Saturation field of competing exchange on a five-coordinated tetragonal net, J = (1, −1, 1)

Spins 1/2 sit on an infinite five-coordinated tetragonal net. Its 3D cell has eight sites (A1 to A8), and A6(−1,0,0) is A6 shifted by (−1,0,0) cells. Each cell's 20 bonds form three symmetry classes:
class 1, J₁ = 1: A1–A5, A2–A6(−1,0,0), A3–A7(0,−1,0), A4–A8 (making dimers)
class 2, J₂ = −1: A1–A2, A1–A2(0,1,0), A3–A4, A3–A4(1,0,0), A5–A6, A5–A6(0,1,0), A7–A8, A7–A8(1,0,0) (making chains)
class 3, J₃ = 1: A1–A4(0,1,−1), A1–A8(0,0,−1), A2–A3, A2–A7, A3–A6, A4–A5(−1,−1,1), A5–A8(1,0,−1), A6–A7 (making squares)
H = Σ J Sᵢ·Sⱼ − h Σ Sᶻᵢ counts each bond once, with ħ = 1. Bound h*, the least h at which the fully polarized state is a ground state.

Bounds are rounded outwards (lower ones down, upper ones up). Gaps and percentages come from the printed bounds.

Let p₁, p₂, p₃ average the singlet projector Π = 1/4 − S·S by class, and n average ν = 1/2 − Sᶻ. A cell's energy exceeds the polarized state's by −4p₁ + 8p₂ − 8p₃ + 8hn. Since 0 ≤ Πᵢⱼ ≤ νᵢ + νⱼ, and the antiferromagnetic couplings sum to 3 at A1, h* ≤ 3.

Give a magnon, or one flipped spin, the amplitudes u = 1, 1, 0, 0, −1, −1, 0, 0 on A1, A2, A3, A4, A5, A6, A7, A8 in every cell. A bond's Π is then (Δu)²/2, and by class Σ(Δu)² is 2 × 2² = 8, 0 and 8 × 1² = 8. So h* ≥ (8 + 8)/(2 × 4) = 2.

Each of these optimized states lies below the polarized one for h under its entry, by interval arithmetic.
state | h* ≥
one magnon, with Bloch phases (0°, 103°, 180°) per cell | 2.116
24 unentangled spins, repeated by (1,0,0) (0,2,−1) (0,1,1), with n = 0.06 | 1.969
two 12-site clusters, repeated by (1,0,0) (0,2,−1) (0,1,1), with n = 0.12 | 1.972
two 12-site clusters joined by four 4-site and two 3-site gates, repeated by (1,0,0) (0,2,−1) (0,1,1), with n = 0.14 | 1.973
A search for compact bound states of two, three or four magnons found none that beats one magnon.

Spread the coefficients of −4p₁ + 8p₂ − 8p₃ + 8hn over a cluster to make an operator W, perhaps with added terms whose weights cancel over equivalent places. If W ≥ 0, then summing its symmetry copies shows that no state lies below the polarized one, so h* ≤ h. Here are five of 38 clusters tried with tuned weights, each the best trade-off of bound and simplicity in its size range, except IV, picked as a weaker contrast:
I, a pentagon with two of its 15 neighbours: A1, A2, A7, A3(0,1,0), A2(0,1,0), A6, A6(0,1,0)
II, A1 with three of its five neighbours and five further sites: A1, A5, A8(0,0,−1), A4(0,1,−1), A5(−1,0,0), A7(0,0,−1), A3(0,1,−1), A8(1,0,−1), A4(1,1,−1)
III, A1 with four of its five neighbours and seven further sites: A1, A8(0,0,−1), A4(0,1,−1), A5(−1,0,0), A2, A2(0,1,0), A6(−1,0,0), A6(−1,1,0), A7(0,0,−1), A3(0,1,−1), A7, A3(0,1,0)
IV, a class-3 square with eight of its twelve neighbours: A1, A8(0,0,−1), A5(−1,0,0), A4(0,1,−1), A2, A2(0,1,0), A6(−1,0,0), A7(0,0,−1), A3(0,1,−1), A6(−1,1,0), A7(−1,0,−1), A3(−1,1,−1)
V, A1 with its five neighbours and eight further sites: A1, A5, A8(0,0,−1), A4(0,1,−1), A5(−1,0,0), A2, A2(0,1,0), A7(0,0,−1), A3(0,1,−1), A8(1,0,−1), A4(1,1,−1), A1(1,0,0), A6(−1,0,0), A6(−1,1,0)
The table has the best h at which a search by Newton's method certified each, to 0.001, with the number of free weights in brackets.
cluster | sites | equal weights | tuned weights | added pair terms | added three-site terms | gap relative to 2.116 | seconds
I | 7 | 5.534 | 2.524 (4) | 2.523 (10) | 2.523 (28) | 19% | 2
II | 9 | 4.053 | 2.415 (9) | 2.356 (27) | 2.344 (90) | 11% | 17
III | 12 | 3.007 | 2.408 (12) | 2.323 (46) | not run | 9.8% | 14
IV | 12 | 4.707 | 2.444 (1) | none free | not run | 16% | 3
V | 14 | 3.771 | 2.370 (16) | 2.232 (70) | not run | 5.5% | 56

At h = 2.41, number the sites of III from 1 to 12 and share out these weights evenly:
Π, class 1, total −4: −1.91 over 5–7, 6–8; −1.27 over 9–10; −0.82 over 11–12
Π, class 2, total 8: 3.07 over 1–5, 1–6; 2.78 over 2–9, 3–10; 2.15 over 4–7, 4–8
Π, class 3, total −8: −2.89 over 1–2, 1–3; −2.86 over 2–4, 3–4; −2.25 over 5–11, 6–12
ν, total 19.28: 2.23 over 1; 4.86 over 2, 3; 2.29 over 4; 3.25 over 5, 6; 1.28 over 7, 8; 1.85 over 9, 10; 3.52 over 11, 12
With 1 to 6 flipped spins, W's lowest levels are 0.0040, 0.0025, 0.0031, 0.090, 0.61, 1.6, and no other sector of flipped spins goes below the least of them. Interval Cholesky factorization proves W ≥ 0.0025 outside the polarized state, where it vanishes, so h* ≤ 2.41. The table's 2.408 comes from a separate certificate at that h, with the weights tuned to seven decimals.

The best upper bound is the table's entry for V with added pair terms, whose certificate isn't printed. So 2.116 ≤ h* ≤ 2.232. Cluster V closes 87% of the distance from 3 to 2.116. No state tried beats the single magnon's 2.116, but the bounds leave room for one.